Moment hierarchy for a Kitaev-type model in a field on the hyperoctagon lattice, K = (−1, −1, −1), h = 0.6

Spins 1/2 with Pauli matrices σ = (X, Y, Z) sit on the infinite hyperoctagon lattice (the cubic three-coordinated net (10,3)-a). Its 3D cell has eight sites (A1 to A4, B1 to B4), and B1(1,1,0) is B1 shifted by (1,1,0) cells. Each cell's twelve bonds form three symmetry classes:
class 1, K₁ = −1: x-bonds A1–B1, A2–B2, A3–B3, A4–B4; y-bonds A1–B2, A2–B1(1,1,0), A3–B4, A4–B3(−1,−1,0) (making chains)
class 2, K₂ = −1: z-bonds A1–A4(0,0,−1), A2–A3 (making dimers)
class 3, K₃ = −1: z-bonds B1–B2(0,−1,0), B3–B4(0,1,0) (making dimers)
H = Σ K σᵞᵢσᵞⱼ − h Σ (Xᵢ + Yᵢ + Zᵢ) counts each bond once, with h = 0.6. Here γ is the bond's own axis. Bound the ground-state energy per site, e.

Bounds and proved ranges are rounded outwards (lower ends down, upper ends up), and the levels in the term-by-term sum down. Gaps and percentages come from the printed numbers.

Let k₁, k₂, k₃ be the means of ⟨σᵞσᵞ⟩ over each class and m(A), m(B) those of ⟨X + Y + Z⟩ over each letter's sites. Then e = −k₁ − 0.25 k₂ − 0.25 k₃ − 0.3 m(A) − 0.3 m(B). A symmetry that permutes the bonds' axes permutes X, Y and Z with them, by a rotation that includes time reversal if the permutation is odd. One bond is diagonal in Bell states, with levels 1, 1, −1, −1. X + Y + Z is ±√3. Term by term, e ≥ −(3/2) × 1 − 1.0393 = −2.5393.

Any state bounds e from above. These repeat a unit along the given cell vectors, perhaps with commuting or disjoint gates on top, so that interval arithmetic can evaluate them on the infinite lattice.
optimized unit | repeated by | e ≤
eight unentangled spins | (1,0,0) (0,1,0) (0,0,1) | −1.5392
eight spins with 12 commuting gates exp(−iθSᶻSᶻ), one a bond, in local axes | (1,0,0) (0,1,0) (0,0,1) | −1.6282
one 16-site cluster | (1,1,0) (1,−1,0) (0,0,1) | −1.6061
one 16-site cluster joined by four 4-site gates | (1,1,0) (1,0,−1) (1,−1,0) | −1.6356

The matrix ⟨P†Q⟩ over any list of operators is positive semidefinite in every state. A ground state averaged over symmetries keeps its energy, so entries can be equated under translations and 8 point operations. Optimizing over the remaining entries, or moments, is a semidefinite program, whose dual certificate is verified in interval arithmetic. Lists are centred on A1 and B1, with 1 included, and reach is the sum of an operator's sites' distances from the centre, in bonds. For example, with A1, B1, B2, A4(0,0,−1) as sites 0 to 3, the matrix's real part includes
P \ Q | X₀ | X₁ | iY₀ | iY₀Z₃ | iZ₀Y₂
X₀ | 1 | k₁ | −⟨Z₀⟩ | −k₂ | k₁
X₁ | k₁ | 1 | 0 | 0 | 0
iY₀ | −⟨Z₀⟩ | 0 | 1 | ⟨Z₀⟩ | 0
iY₀Z₃ | −k₂ | 0 | ⟨Z₀⟩ | 1 | 0
iZ₀Y₂ | k₁ | 0 | 0 | 0 | 1

rung | operators added (how many at each centre) | moments | e ≥ | relative gap to −1.6356 | uncertified k₁, k₂, k₃, m(A), m(B) | seconds
1 | X, Y, Z to reach 1 (12+12); H's own bond strings to reach 1 (3+3) | 73 | −1.6551 | 1.2% | 0.46, 0.46, 0.46, 1.60, 1.60 | <0.1
2 | X, Y, Z to reach 2 (30+30); H's own bond strings to reach 5 (21+21) | 596 | −1.6462 | 0.65% | 0.46, 0.46, 0.46, 1.60, 1.60 | 0.3
3 | other Pauli strings on bonds to reach 1 (24+24) | 1234 | −1.6408 | 0.32% | 0.45, 0.45, 0.45, 1.62, 1.62 | 1
4 | X, Y, Z to reach 4 (138+138); H's own bond strings to reach 9 (93+93) | 6709 | −1.6398 | 0.26% | 0.44, 0.44, 0.44, 1.62, 1.62 | 110

Starting from rung 3's −1.6408, each group of operators is either dropped or extended by one shell, and the extensions' gains were used to choose rung 4:
operators | e ≥ if dropped | next reach (how many) | moments | e ≥ if extended
X, Y, Z | −1.6555 | 3 (66+66) | 2381 | −1.6402
H's own bond strings | −1.6428 | 7 (45+45) | 1932 | −1.6407
other Pauli strings on bonds | −1.6462 | not run | – | –
Dropping X, Y, Z costs most, 0.0147 or 283% of that rung's gap. Of the extensions that were run, that of X, Y, Z gains most, 0.0006 or 12% of that rung's gap.

Rung 4 raises the −2.5393 found by hand to −1.6398, with a separate certificate that isn't printed. So −1.6398 ≤ e ≤ −1.6356, which is 0.0964 to 0.1006 below the unentangled state's −1.5392. Diagonalizing 16 sites with periods (1,1,0) (1,−1,0) (0,0,1) gives an uncertified −1.6368. Minimizing and maximizing a mean under rung 3 and e ≤ −1.6356 bounds it too.
symmetry-averaged mean | rung 4, uncertified | best trial state | proved range
k₁ | 0.444 | 0.436 | 0.400 to 0.489
k₂ | 0.444 | 0.436 | 0.340 to 0.546
k₃ | 0.444 | 0.436 | not run
m(A) | 1.622 | 1.636 | not run
m(B) | 1.622 | 1.637 | 1.549 to 1.671

At other values of h, rung 3 and a state with commuting gates, its repeating unit and angles chosen afresh for each row, give these bounds, beside some of the rung's uncertified means:
h | e ≥ | e ≤ | relative gap | m(A) | m(B)
0 | −0.8661 | −0.7204 | 20% | 0.00 | 0.00
0.2 | −1.0351 | −0.9868 | 4.9% | 1.31 | 1.31
0.4 | −1.3241 | −1.3020 | 1.7% | 1.54 | 1.54
0.8 | −1.9689 | −1.9606 | 0.42% | 1.66 | 1.66
1 | −2.3027 | −2.2967 | 0.26% | 1.68 | 1.68
1.4 | −2.9793 | −2.9755 | 0.13% | 1.70 | 1.70